Bottom of the lowest band, from local energies, in a hexagonal lattice with space group P3̄m1

A particle in the infinite continuum has H = −∇² + V, where

V = C₁ − 0.5 C₂
C₁ = cos z
C₂ = cos(x − z) + cos(y + z) + cos(x − y + z)

The coordinates are the phases bᵢ·r of the cell's reciprocal basis, so ∇² = ∂x² + ∂x∂y + ∂y² + 0.5∂z², with energies in units of ħ²b₁²/2m. Reciprocal vectors G = (h, j, l) have integer entries, and |G|² = h² + hj + j² + 0.5l². Bound the least energy E₀, which is measured from V's mean.

Bounds are rounded outwards (lower ones down, upper ones up). Percentages come from the printed numbers.

Term by term V ≥ −(1×1 + 0.5×3) = −2.5, and subdividing the cell proves V ≥ v = −2.18. To improve on E₀ ≥ −2.18, write H = (∇ + ∇S)†·(∇ + ∇S) + ε, with S real and periodic. Here ε = V + ∇²S − |∇S|² is the local energy of exp(−S). The first term is nonnegative and annihilates exp(−S), so min ε ≤ E₀ ≤ max ε (Barta).

Build S from C₁ and C₂. Each symmetrized wave C below has −∇²C = tC, so its coefficient in ∇Cᵢ·∇Cⱼ is that in CᵢCⱼ times (tᵢ + tⱼ − t)/2.

wave | t | size at most
C₁ | 0.5 | 1
C₂ | 1.5 | 3
C₃ = cos x + cos y + cos(x − y) | 1 | 3
C₄ = cos 2z | 2 | 1
C₅ = cos(2x − y) + cos(x − 2y) + cos(x + y) | 3 | 3
C₆ = cos(x + 2z) + cos(y − 2z) + cos(x − y − 2z) | 3 | 3
C₇ = cos(x − 2z) + cos(y + 2z) + cos(x − y + 2z) | 3 | 3
C₈ = cos(2x − 2z) + cos(2y + 2z) + cos(2x − 2y + 2z) | 6 | 3

C₁² = 1/2 + (1/2) C₄, so |∇C₁|² = 1/4 − (1/4) C₄
C₁C₂ = (1/2) C₃ + (1/2) C₇, so ∇C₁·∇C₂ = (1/4) C₃ − (1/4) C₇
C₂² = 3/2 + C₅ + C₆ + (1/2) C₈, so |∇C₂|² = 9/4 − (3/4) C₈

For S = s₁C₁ + s₂C₂, ε has mean −0.25 s₁² − 2.25 s₂², and its terms include C₁ times 1 − 0.5 s₁ and C₂ times −0.5 − 1.5 s₂.

The coefficients 2 and −1/3 would make ∇²S cancel V. Tuned for a term-by-term estimate, S = −0.33 C₂ gives
ε = −0.245025 + C₁ − 0.005 C₂ + 0.081675 C₈.
The waves add up to at most 1.2601 in size, so E₀ ≥ −1.506.

Tuned for the true minimum, S = 0.73 C₁ − 0.21 C₂ gives
ε = −0.23245 + 0.635 C₁ − 0.185 C₂ + 0.07665 C₃ + 0.133225 C₄ − 0.07665 C₇ + 0.033075 C₈.
Subdivision proves −1.081 ≤ ε ≤ 1.04 everywhere.

Since min ε is concave in S, it can be maximized numerically, and then proved by subdivision. The listed waves join S in order of their terms' sizes in the last ε above. The shortfall is measured from the upper end of −0.78191 ≤ E₀ ≤ −0.78190, which Ritz's method and a Schur complement give in 770 fully symmetric functions (the ground state is positive, so it has that symmetry).

waves in S | rounded coefficients of C₁, C₂ | E₀ ≥ | relative shortfall | time
C₁ and C₂ | 0.73, −0.21 | −1.077 | 38% | 48 ms
+ C₃, C₇ | 0.87, −0.26 | −0.958 | 23% | 81 ms
+ C₄, C₅, C₆, C₈ | 0.98, −0.27 | −0.854 | 9.2% | 1.0 s
+ 8 more from the previous row's ε | 1.2, −0.25 | −0.804 | 2.8% | 0.6 s
+ 16 more from the previous row's ε | 1.3, −0.25 | −0.7893 | 0.95% | 0.99 s

Second-order perturbation theory gives −1²×(1/2)/0.5 − 0.5²×(3/2)/1.5 ≈ −1.250, which is provably too low, by about 60% of |E₀|.

Scale V by λ, and compare the first row's bound and relative shortfall with those of the Schur complement on the 5 functions of least t, which lowers λV among the rest to a floor proved afresh for each λ. Barta's bounds use the unrounded coefficients.

λ | E₀ at most | floor of λV | rounded coefficients in S | Barta | Schur
0.25 | −0.07305 | −0.545 | 0.34, −0.072 | −0.1456 (99%) | −0.07348 (0.59%)
1 | −0.78190 | −2.18 | 0.73, −0.21 | −1.077 (38%) | −0.936 (20%)
4 | −5.27 | −8.72 | 1.5, −0.54 | −6.04 (15%) | −8.05 (53%)
16 | −27.5 | −34.9 | 2.9, −1.2 | −28.9 (5.1%) | −39.2 (43%)

Barta's bound is the higher only at λ = 4 and 16.